Moment hierarchy for the spin-2 Heisenberg model on the square-kagome lattice with the diagonals of its squares, J = (0.5, 0.5, 1)

Spins 2 sit on the infinite square-kagome lattice with the diagonals of its squares. Its 2D cell has six sites (A1 to A4, B1, B2), and B2(−1,0) is B2 shifted by (−1,0) cells. Each cell's 14 bonds form three symmetry classes:
class 1, J₁ = 0.5: A1–B1, A1–B2(−1,0), A2–B1(0,−1), A2–B2, A3–B1(0,−1), A3–B2(−1,0), A4–B1, A4–B2 (making a connected net)
class 2, J₂ = 0.5: A1–A3, A1–A4, A2–A3, A2–A4 (making squares)
class 3, J₃ = 1: A1–A2, A3–A4 (diagonals, making dimers)
H = Σ J Sᵢ·Sⱼ counts each bond once, with ħ = 1. Bound the ground-state energy per site, e.

Bounds and proved ranges are rounded outwards (lower ends down, upper ends up). Gaps and percentages come from the printed numbers.

Let c₁, c₂, c₃ be the means of ⟨S·S⟩ over each class. Then e = (2/3)c₁ + (1/3)c₂ + (1/3)c₃. Squares give a first bound. Their four-spin terms cancel by S×S = iS, and an unbonded pair is given its extreme S·S.
Let S be A1's spin, and L₁ the sum over B1, B2(−1,0), L₂ the sum over A3, A4 and L₃ the spin of A2. For U = −3.25 S − 0.8 L₁ − 0.36 L₂ − 1.01 L₃ + iS×(0.26 L₁ + 0.25 L₂ + L₃) and V = 7.54 + S·(0.26 L₁ + 0.25 L₂ + L₃),
  0 ≤ U†·U + V² = 120.2266 + 10.3272 S·L₁ + 7.4925 S·L₂ + 25.125 S·L₃ + 1.0456 L₁² + 1.356 L₁·L₂ + 4.736 L₁·L₃ + 0.5046 L₂² + 3.7272 L₂·L₃ + 7.0201 L₃².
On average S·L₁ = 2c₁, S·L₂ = 2c₂, S·L₃ = c₃, L₁² ≤ 20, L₁·L₂ ≤ 8 + 2c₁, L₁·L₃ ≤ 8, L₂² = 12 + 2c₃, L₂·L₃ = 2c₂ and L₃² = 6, so 23.3664 c₁ + 22.4394 c₂ + 26.1342 c₃ ≥ −238.0504.
Let S be B1's spin, and L₁ the sum over A1, A2(0,1), A3(0,1), A4. For U = −7.99 S − 2L₁ + iS×L₁ and V = 15.97 + S·L₁,
  0 ≤ U†·U + V² = 638.0815 + 74.88 S·L₁ + 10L₁².
On average S·L₁ = 4c₁ and L₁² ≤ 56 + 4c₂, so 299.52 c₁ + 40c₂ ≥ −1198.0815.
Multiplying by 0.01265 and 0.001239 and adding gives e ≥ −4.49577 + R, with the remainder R = −0.00003 c₁ − 0.00009 c₂ + 0.00274 c₃ (rounded away from zero). Since c₁ ≤ 4, c₂ ≤ 4 and c₃ ≥ −6, R ≥ −0.01692. So e ≥ −4.5127.

Any state bounds e from above. These repeat a unit along the given cell vectors, perhaps with commuting or disjoint gates on top, so that interval arithmetic can evaluate them on the infinite lattice.
optimized unit | repeated by | e ≤
twelve unentangled spins | (1,1) (1,−1) | −3.2189
twelve spins with 28 commuting gates exp(−iθSᶻSᶻ), one a bond, in local axes | (1,1) (1,−1) | −3.5797
four 6-site clusters | (2,−2) (1,1) | −3.5725
four 6-site clusters joined by eight 2-site gates | (2,−2) (1,1) | −3.6323

The matrix ⟨P†Q⟩ over any list of operators is positive semidefinite in every state. A ground state averaged over symmetries keeps its energy, so entries can be equated under translations and 8 point operations, and many vanish or coincide by spin symmetries and time reversal. Optimizing over the remaining entries, or moments, is a semidefinite program, whose dual certificate is verified in interval arithmetic. Lists are centred on A1 and B1, with 1 included, and reach is the sum of an operator's sites' distances from the centre, in bonds. For example, with A1, B1, A3 as sites 0 to 2, the matrix's real part, summed over components, includes
P \ Q | S₀ | S₁ | S₂ | iS₀×S₁ | iS₀×S₂
S₀ | 6 | c₁ | c₂ | −c₁ | −c₂
S₁ | c₁ | 6 | ⟨S₁·S₂⟩ | c₁ | 0
S₂ | c₂ | ⟨S₁·S₂⟩ | 6 | 0 | c₂
iS₀×S₁ | −c₁ | c₁ | 0 | 36 − c₁ − ⟨(S₀·S₁)²⟩ | 6⟨S₁·S₂⟩ − Re⟨(S₀·S₁)(S₀·S₂)⟩
iS₀×S₂ | −c₂ | 0 | c₂ | 6⟨S₁·S₂⟩ − Re⟨(S₀·S₁)(S₀·S₂)⟩ | 36 − c₂ − ⟨(S₀·S₂)²⟩

rung | operators added (how many at each centre) | moments | e ≥ | relative gap to −3.6323 | uncertified c₁, c₂, c₃ | seconds
1 | Sᵢ to reach 1 (6+5) | 7 | −4.8285 | 33% | −4.24, 0.00, −6.00 | <0.1
2 | Sᵢ to reach 4 (41+41) | 72 | −4.8285 | 33% | −4.24, 0.00, −6.00 | <0.1
3 | Sᵢ·Sⱼ on bonds to reach 4 (20+24) | 143 | −4.8285 | 33% | −4.24, 0.00, −6.00 | <0.1
4 | Sᵢ×Sⱼ on bonds to reach 6 (44+40) | 419 | −3.8694 | 6.5% | −3.27, −0.03, −5.05 | 0.2
5 | rank-2 SᵢSⱼ on bonds to reach 4 (20+24) | 419 | −3.8694 | 6.5% | −3.27, −0.03, −5.05 | 0.2
6 | products of spins two steps apart to reach 3 (57+48) | 933 | −3.8500 | 6.0% | −3.25, −0.01, −5.03 | 0.7
7 | three-spin products to reach 2 (40+24) | 1341 | −3.8174 | 5.1% | −3.19, −0.03, −5.04 | 2
8 | Sᵢ to reach 5 (59+61); Sᵢ·Sⱼ on bonds to reach 6 (44+40); Sᵢ×Sⱼ on bonds to reach 9 (110+110); rank-2 SᵢSⱼ on bonds to reach 6 (44+40); products of spins two steps apart to reach 4 (108+96); three-spin products to reach 4 (140+104) | 4491 | −3.7872 | 4.3% | −3.15, −0.03, −5.04 | 32
Rank 2 is the symmetric traceless part of the tensor product, and pairs two steps apart get all three products. Three-spin products live on connected triples, as Sᵢ(Sⱼ·Sₖ) and Sᵢ·(Sⱼ×Sₖ). The levels of a two-arm star require c₁ + c₃ ≥ −10, but rungs 1, 2 and 3 have −10.24, −10.24 and −10.24. Rung 4 has −8.32.

Starting from rung 7's −3.8174, each group of operators is either dropped or extended by one shell, and the extensions' gains were used to choose rung 8:
operators | e ≥ if dropped | next reach (how many) | moments | e ≥ if extended
Sᵢ | −3.8566 | 5 (59+61) | 1637 | −3.8137
Sᵢ·Sⱼ on bonds | −3.8270 | 5 (36+36) | 1466 | −3.8169
Sᵢ×Sⱼ on bonds | −3.8725 | 7 (68+68) | 1682 | −3.8089
rank-2 SᵢSⱼ on bonds | −3.8174 | 5 (36+36) | 1466 | −3.8174
products of spins two steps apart | −3.8353 | 4 (108+96) | 1788 | −3.8141
three-spin products | −3.8500 | 3 (92+72) | 1923 | −3.8048
Dropping Sᵢ×Sⱼ on bonds costs most, 0.0551 or 30% of that rung's gap. Of the extensions that were run, that of three-spin products gains most, 0.0126 or 6.8% of that rung's gap.

Rung 8 raises the −4.5127 worked out above to −3.7872, with a separate certificate that isn't printed. So −3.7872 ≤ e ≤ −3.6323, which is 0.4134 to 0.5683 below the unentangled state's −3.2189. Minimizing and maximizing a mean under rung 7 and e ≤ −3.6323 bounds it too.
symmetry-averaged mean | rung 8, uncertified | best trial state | proved range
c₁ | −3.150 | −2.926 | −3.432 to −2.655
c₂ | −0.026 | −0.041 | −0.501 to 0.299
c₃ | −5.035 | −5.004 | −5.578 to −3.987
S·S on A1–B2 (2 steps) | 2.659 | not run | 1.719 to 2.891
S·S on A1–A3(0,1) (2 steps) | 1.690 | not run | −0.872 to 3.953
S·S on A1–B1(−1,0) (3 steps) | −0.008 | not run | −3.362 to 3.173
S·S on A1–A1(1,0) (3 steps) | −1.639 | not run | not run
S·S on A1–A2(−1,1) (4 steps) | −0.006 | not run | not run

At other values of the spin S, rung 7 and a state with commuting gates, its repeating unit and angles chosen afresh for each row, give these bounds, beside the rung's uncertified means, all divided by S²:
S | e/S² ≥ | e/S² ≤ | relative gap | c₁ | c₂ | c₃ | S·S on A1–B2
1/2 | −1.4294 | −1.2543 | 14% | −1.03 | −0.03 | −2.20 | 0.64
1 | −1.1158 | −0.9948 | 12% | −0.90 | −0.01 | −1.55 | 0.66
3/2 | −1.0075 | −0.9270 | 8.7% | −0.83 | −0.01 | −1.35 | 0.67
5/2 | −0.9231 | −0.8761 | 5.4% | −0.78 | −0.01 | −1.21 | 0.68
3 | −0.9025 | −0.8638 | 4.5% | −0.77 | −0.005 | −1.17 | 0.69